An electron in a layer with image forces, an electric field and a Robin wall: Temple and Lehmann bounds

In effective atomic units, H = −½ d²/dz² − 0.25/z − 0.25z acts in the 1D continuum region 0 < z < 4, with ψ = 0 at z = 0 and ∂ψ/∂z = 0.25ψ at z = 4. The 1/z term is the attraction to an image charge. The electric force is 0.25, towards the right wall. Enclose E, the lowest level.

Bounds, including intermediate ones, are rounded outwards (lower ones down, upper ones up). Gaps and percentages come from the printed numbers.

If E < ρ ≤ E₂, the second level, then (H − E)(H − ρ) ≥ 0. That gives Temple's E ≥ ⟨H⟩ − variance/(ρ − ⟨H⟩) whenever ⟨H⟩ < ρ. A polynomial with one node whose local energy Hψ/ψ is proved to exceed −0.031 shows that E₂ does too. Rounding down, take ρ = −0.04.

Put z = 4x and write ψ = f(x). On 0 < x < 1,
  Hf = [−x f″ − (2 + 32x²)f]/(32x).
The measure is dx, and f needs f(0) = 0 and f′(1) = f(1). The first three basis functions are
  f₁ = x,  Hf₁ = −1/16 − x²
  f₂ = 2x² − x³,  Hf₂ = −1/8 + (1/16)x + (1/16)x² − 2x³ + x⁴
  f₃ = 3x³ − 2x⁴,  Hf₃ = −(9/16)x + (9/16)x² + (1/8)x³ − 3x⁴ + 2x⁵
i, j | ⟨fᵢ, fⱼ⟩ | ⟨fᵢ, Hfⱼ⟩ | ⟨Hfᵢ, Hfⱼ⟩
1, 1 | 1/3 | −9/32 | 943/3840
1, 2 | 3/10 | −83/320 | 12221/53760
2, 2 | 29/105 | −803/3360 | 34063/161280
1, 3 | 4/15 | −529/2240 | 5549/26880
2, 3 | 1/4 | −157/720 | 15403/80640
3, 3 | 29/126 | −167/840 | 308179/1774080

Alone, f₁ has ⟨H⟩ = −27/32 ≈ −0.8438 and variance 0.02480. Subtracting 0.02480/0.8038 ≈ 0.0309 gives E ≥ −0.8747.
The 2×2 secular equation 13312ε² + 11072ε − 387 = 0 has roots −0.86532 and 0.033596 (rounded up), so E ≤ −0.86532. Lehmann's vector, which maximizes the Temple bound, is near
  f = 2f₁ − f₂ = 2x − 2x² + x³,
  Hf = −(1/16)x − (33/16)x² + 2x³ − x⁴,
with ⟨H⟩ = −1097/1376 ≈ −0.79724 and variance 0.05838. Subtracting 0.05838/0.7572 ≈ 0.07710 gives E ≥ −0.8744.
The 3×3 secular equation 1892352ε³ − 940800ε² − 2337472ε − 68283 = 0 has roots −0.87196, −0.029585 and 1.3988 (rounded up), so E ≤ −0.87196. Lehmann's vector is near
  f = 2f₁ − f₂ + 2f₃ = 2x − 2x² + 7x³ − 4x⁴,
  Hf = −(19/16)x − (15/16)x² + (9/4)x³ − 7x⁴ + 4x⁵,
with ⟨H⟩ = −21559/24832 ≈ −0.868194 and variance 0.003900. Subtracting 0.003900/0.8282 ≈ 0.004709 gives E ≥ −0.87291.

More polynomials close the gap, which is given relative to Δ = E₂ − E ≈ 0.841:
functions | Ritz upper | Temple with Ritz's vector | Lehmann lower | gap/Δ | seconds
1 | −0.843 | −0.875 | −0.875 | 0.038 | 0.001
2 | −0.8653 | −0.8852 | −0.8736 | 0.0099 | 0.003
3 | −0.87196 | −0.87322 | −0.87280 | 0.0010 | 0.004
4 | −0.872161 | −0.872206 | −0.872186 | 3.0e-5 | 0.005
6 | −0.87216341 | −0.87216430 | −0.87216396 | 6.5e-7 | 0.008
8 | −0.8721634422 | −0.8721634449 | −0.8721634437 | 1.8e-9 | 0.01

At ρ = −0.04, raising the lower bound from −0.87280 to −0.8721634437 closes 76% of the 3-function gap.

The lowest level of H + gz is concave in g, with slope ⟨z⟩. Local-energy bounds put it above −0.839683 at g = 0.01, above −0.904727 at g = −0.01 and below −0.872163 at g = 0. The two chords give 3.2480 ≤ ⟨z⟩ ≤ 3.2564.